A particle in a wavy disc with the harmonics 3 and 4

A hard wall follows (0.6ρ cos t, ρ sin t), with ρ = 1 + 0.1 cos 3t − 0.1 cos 4t. Bound the lowest eigenvalue λ of the continuum −∇² inside.

Bounds, including those on the sums u and v, are rounded outwards (lower ones down, upper ones up). Percentages come from the printed bounds.

The area is 0.606π, so Faber–Krahn gives λ ≥ 9.543. In polar coordinates, these two sums solve −∇²ψ = k²ψ exactly, for k = 3.29 and 3.5:

u = J₀(3.29r) + 0.15 J₁(3.29r) cos θ − 0.97 J₂(3.29r) cos 2θ + 0.48 J₃(3.29r) cos 3θ − 1.2 J₄(3.29r) cos 4θ
v = J₀(3.5r) + 0.25 J₁(3.5r) cos θ − 0.83 J₂(3.5r) cos 2θ + 0.25 J₃(3.5r) cos 3θ − 0.98 J₄(3.5r) cos 4θ

Along the part of the wall that symmetry doesn't repeat, with each term rounded to three decimals and left out if that gives zero:

t | r, θ | u on the wall | v on the wall
0° | 0.600, 0.0° | 0.239 + 0.087 − 0.337 + 0.060 − 0.039 = 0.010 | 0.167 + 0.142 − 0.311 + 0.036 − 0.040 = −0.006
15° | 0.648, 24.1° | 0.149 + 0.077 − 0.247 + 0.022 + 0.006 = 0.007 | 0.073 + 0.125 − 0.226 + 0.013 + 0.006 = −0.009
30° | 0.757, 43.9° | −0.044 + 0.054 − 0.017 − 0.069 + 0.087 = 0.011 | −0.120 + 0.082 − 0.015 − 0.041 + 0.087 = −0.007
45° | 0.849, 59.0° | −0.182 + 0.032 + 0.218 − 0.130 + 0.071 = 0.009 | −0.250 + 0.045 + 0.190 − 0.076 + 0.070 = −0.021
60° | 0.871, 70.9° | −0.211 + 0.019 + 0.367 − 0.115 − 0.032 = 0.028 | −0.276 + 0.026 + 0.317 − 0.067 − 0.032 = −0.032
75° | 0.860, 80.9° | −0.197 + 0.010 + 0.442 − 0.061 − 0.106 = 0.088 | −0.264 + 0.013 + 0.383 − 0.036 − 0.105 = −0.009
90° | 0.900, 90.0° | −0.247 + 0.471 − 0.152 = 0.072 | −0.307 + 0.403 − 0.150 = −0.054
105° | 0.999, 99.1° | −0.341 − 0.005 + 0.441 + 0.079 − 0.166 = 0.008 | −0.379 − 0.006 + 0.362 + 0.044 − 0.160 = −0.139
120° | 1.054, 109.1° | −0.375 − 0.007 + 0.353 + 0.155 − 0.056 = 0.070 | −0.399 − 0.005 + 0.281 + 0.086 − 0.054 = −0.091
135° | 0.965, 121.0° | −0.314 − 0.021 + 0.221 + 0.163 + 0.104 = 0.153 | −0.360 − 0.024 + 0.184 + 0.092 + 0.102 = −0.006
150° | 0.757, 136.1° | −0.044 − 0.054 − 0.017 + 0.069 + 0.087 = 0.041 | −0.120 − 0.082 − 0.015 + 0.041 + 0.087 = −0.089
165° | 0.558, 155.9° | 0.319 − 0.080 − 0.204 − 0.015 + 0.003 = 0.023 | 0.251 − 0.132 − 0.190 − 0.009 + 0.003 = −0.077
180° | 0.480, 180.0° | 0.467 − 0.085 − 0.244 − 0.034 − 0.017 = 0.087 | 0.410 − 0.144 − 0.230 − 0.021 − 0.018 = −0.003

A fine grid with a bound on the second derivative proves u ≥ 0.0031 and v ≤ −0.0025 on the whole wall. As v(0) = 1, a nodal domain of v lies inside, so λ ≤ 3.5² = 12.25. If u were negative somewhere inside, that nodal domain would have the level 3.29², and so by Faber–Krahn an area of at least 0.5342π. For r ≤ 0.3, |Jₘ(x)| ≤ (x/2)ᵐ/m! gives u ≥ J₀(0.987) − 0.205 > 0. The remaining area 0.516π is too small. So u is positive, and by Barta λ ≥ 3.29² = 10.8241. Linear programs for the coefficients, which must leave a margin for the gaps in the grid, give:

highest order | lower | upper | gap/upper | time
0 | 5.20 | none found | – | 0.2 s
1 | 5.9 | 19.6 | 70% | 0.2 s
2 | 9.2 | 13.7 | 33% | 0.2 s
4 | 10.9 | 12.2 | 11% | 0.4 s
7 | 11.14 | 11.90 | 6.4% | 0.8 s
11 | 11.37 | 11.68 | 2.7% | 1.1 s
17 | 11.42 | 11.62 | 1.7% | 1.7 s

The best lower bound, 11.42, beats Faber–Krahn by 20%.